A Delsarte–Yudin test of an eigenspace embedding of the triangular graph T(8) as a ground state of exp(−4r²) on S¹⁹

N = 28 classical particles lie on the unit sphere in ℝ²⁰, and r is the chord between two. The energy E sums exp(−4r²) over all 378 pairs, and E₀ is its minimum. The candidate is the vertices of the triangular graph T(8), which is distance-regular with intersection array {12, 5; 1, 4}, projected on the eigenspace −2 of its adjacency matrix and normalized.

Bounds are rounded outwards (lower ones down, upper ones up). Unlike other decimals, differences from a bound (also as percentages) use its printed value.

A vertex has 12, 15 others at graph distances 1, 2. The eigenvalue equation for the inner products t_i at distance i reads 12t₁ = −2, 1 + 6t₁ + 5t₂ = −2t₁, so they are −1/6, 1/15. Their squares sum to 7/5 over all vertices, which confirms the dimension 28/(7/5) = 20.

With t = x·y = 1 − r²/2, a pair has f(t) = exp(8t − 8). The zonal polynomials of S¹⁹ are P₁ = t, P₂ = (20t² − 1)/19, P₃ = (22t³ − 3t)/19, … Decimals are calculated from unrounded values, and then rounded.
t | partners n | f | P₂ | P₃
−1/6 | 12 | 8.8427×10⁻⁵ | −4/171 | 43/2052
1/15 | 15 | 0.00057183 | −41/855 | −653/64125
So E/N = ½ Σ n f = 0.0048193. The candidate's structure factors S_k = 1 + Σ n P_k are S₁ = 0, S₂ = 0, S₃ = 4697/4275, so it's a 2-design. Any configuration's S_k are sums of squares, and for h = Σ c_k P_k,
2E/N = 28c₀ − h(1) + Σ n (f − h) + Σ_(k≥1) c_k S_k.
A bound needs h ≤ f and c₁, c₂, … ≥ 0.

Interpolating f at its own −1/6, −1/6, 1/15, 1/15 gives Newton coefficients 8.8427×10⁻⁵, 0.00070742, 0.0058471, 0.020913, and h = 0.00090121 + 0.0056244 P₁ + 0.010853 P₂ + 0.018061 P₃. It proves E₀/N ≥ −0.00511, and misses the candidate by (c₃S₃)/2 ≈ 0.0099.

In an ideal 2-design, the 27 partners would have Σt = −1, Σt² = 2/5. Radau quadrature puts them at −1 and the root of 130t + 3, that is at −1, −0.0231, with weights 0.39, 26.61. Let h touch f nearby. The divided differences of f at −1, 0, 0 are
order 0: 1.1254×10⁻⁷, 0.00033546, 0.00033546
order 1: 0.00033535, 0.0026837
order 2: 0.0023484
Newton's products expand as
t + 1 = 1 + P₁
(t + 1)t = 1/20 + P₁ + (19/20) P₂
So h = 0.00045288 + 0.0026837 P₁ + 0.0022309 P₂. The slack f − h = (t + 1)t² f⁽³⁾(ξ)/6 is nonnegative, like every derivative of f. Hence E₀/N ≥ (28c₀ − h(1))/2 ≈ (28 × 0.00045288 − 0.0053675)/2, and
0.00365 ≤ E₀/N ≤ 0.00482.

These bounds differ by 0.00117, which is 24% of the upper bound. Of the slack, 69.7% comes from t = −1/6 and 30.3% from t = 1/15. The candidate is not a ground state: numerical descent reaches a verified E/N ≤ 0.00395, which is below the candidate's E/N by 0.000869, or 74% of the gap. So 0.00365 ≤ E₀/N ≤ 0.00395.

Lower degrees give 0.0033 (degree 1, contacts at −0.037).